How a potential on C2 polarizes the rest of malonaldehyde enol

Malonaldehyde enol, C₃H₄O₂, has the SMILES O/C=C\C=O, whose order numbers its heavy atoms. It is held planar, with these (y, z) in Å: O1 (1.24, 1.24), C2 (−0.08, 1.16), C3 (−0.78, −0.01), C4 (−0.06, −1.26), O5 (1.18, −1.35), H on O1 (1.58, 0.29). The other hydrogens lie on the outer bisectors, with C–H = 1.09 Å. Ĥ is the Coulomb Hamiltonian of 6 π electrons (32 more are frozen) in 5 orbitals: π₁² π₂² π₃² of Hartree–Fock (RHF) in cc-pVDZ, and the 2 virtual π combinations closest to the STO-3G space. Its rounded integrals define a finite-basis problem, not the continuum one. Energies are in Eh, with totals counted from E(RHF) = −265.654 Eh. The Fock levels are π₁ −0.599 (59% on O1), π₂ −0.532 (52% on O5), π₃ −0.361 (53% on C3), π₄ 0.168 (37% on C2) and π₅ 0.351 (34% on C3). Percentages are uncertified weights of orbitals on atoms and, below, of vectors in excitations i → a of the RHF determinant (only the largest are listed).

ψ is the lowest of 50 ¹A′ states (in Cs), with energy E₀. Let O_b be the number of π electrons on atom b, in Löwdin-orthogonalized projections of the valence STO-3G functions. Adding −εO_a to Ĥ, where a is C2, changes ⟨O_b⟩ by εR_b to first order. Bound R_b, first when b is C3. Bounds are rounded outwards. Widths are taken from the printed bounds; other table entries, intermediate steps and diagnostics use unrounded values.

As an exception, the self-response's ratio to the uncoupled one comes from the printed numbers. Its range is rounded outwards.

R_b = 2⟨f|K⁻¹|g⟩, where K = Ĥ − E₀, and f and g are the parts of O_aψ and O_bψ orthogonal to ψ. An untimed diagonalization, then verified, supplies ψ and the gap in K ⪰ Δ for each symmetry in which f has a part:
symmetry | states | lowest state | Δ | f consists of | ‖f‖ | ‖g‖ | ⟨f, g⟩
¹A′ | 49 | 87% π₃ → π₄ | 0.292 | 32% π₁ → π₄ and 22% π₃ → π₄ | 0.6131 | 0.6068 | −0.2458

For any x and y, with residuals r = f − Kx and s = g − Ky, J = ⟨f, y⟩ + ⟨x, s⟩ is off by ⟨r|K⁻¹|s⟩. As ‖2K⁻¹ − 1/Δ‖ ≤ 1/Δ, R_b lies in 2J + (⟨r, s⟩ ± ‖r‖‖s‖)/Δ (Barnsley–Robinson). With x = y = 0 this is (−0.2458 ± 0.6131×0.6068)/0.292 ≈ [−2.12, 0.44]. Taking x = f/ω, with f's mean excitation energy ω = 0.514, and y likewise, gives −0.9676 + (−0.01847 ± 0.1636×0.1351)/0.292 ≈ [−1.11, −0.95]. Later rows make J stationary in larger spaces: the span of O_cψ over all atoms c, or excitations of the determinant. Widths are relative to the uncertified R_b = −1.05.
x and y | dimension | ms | 2J | centre shift | ± | R_b | relative width | R_a
x = y = 0 | 0 | 0.3 | 0 | −0.842 | 1.274 | [−2.12, 0.44] | 244% | [0.00, 2.58]
x ∝ f, y ∝ g | 1 | 0.3 | −0.968 | −0.063 | 0.076 | [−1.11, −0.95] | 15% | [1.46, 1.65]
span of all O_cψ | 4 | 0.5 | −1.0164 | −0.0359 | 0.0459 | [−1.099, −1.006] | 8.9% | [1.53, 1.64]
singles | 6 | 0.4 | −0.892 | −0.239 | 0.403 | [−1.54, −0.72] | 78% | [1.33, 2.17]
up to doubles | 27 | 0.3 | −0.979 | −0.17 | 0.215 | [−1.37, −0.93] | 42% | [1.49, 1.93]
up to triples | 43 | 0.4 | −1.0468 | −0.0061 | 0.012 | [−1.065, −1.040] | 2.4% | [1.571, 1.603]

The 4 vectors made from the correlated ψ give an interval 4.7 times narrower than the 27 excitations of the determinant.

For all atoms, beside the uncertified sum over uncoupled RHF orbitals:
b | bonds from C2 | ⟨f, g⟩ | uncoupled | x ∝ f, y ∝ g | span of all O_cψ | up to triples | first of all the trial spaces to fix the sign
C2 | 0 | 0.3758 | 1.343 | [1.46, 1.65] | [1.53, 1.64] | [1.571, 1.603] | x ∝ f, y ∝ g
O1 | 1 | −0.1030 | −0.210 | [−0.34, −0.21] | [−0.279, −0.211] | [−0.260, −0.229] | x ∝ f, y ∝ g
C3 | 1 | −0.2458 | −0.908 | [−1.11, −0.95] | [−1.099, −1.006] | [−1.065, −1.040] | x ∝ f, y ∝ g
C4 | 2 | −0.0012 | −0.075 | [−0.08, 0.08] | [−0.06, 0.06] | [−0.007, 0.019] | never
O5 | 3 | −0.0258 | −0.150 | [−0.35, −0.15] | [−0.34, −0.23] | [−0.316, −0.276] | x ∝ f, y ∝ g

By the best bounds on R_a, the self-response is 1.16 to 1.20 times the uncoupled one.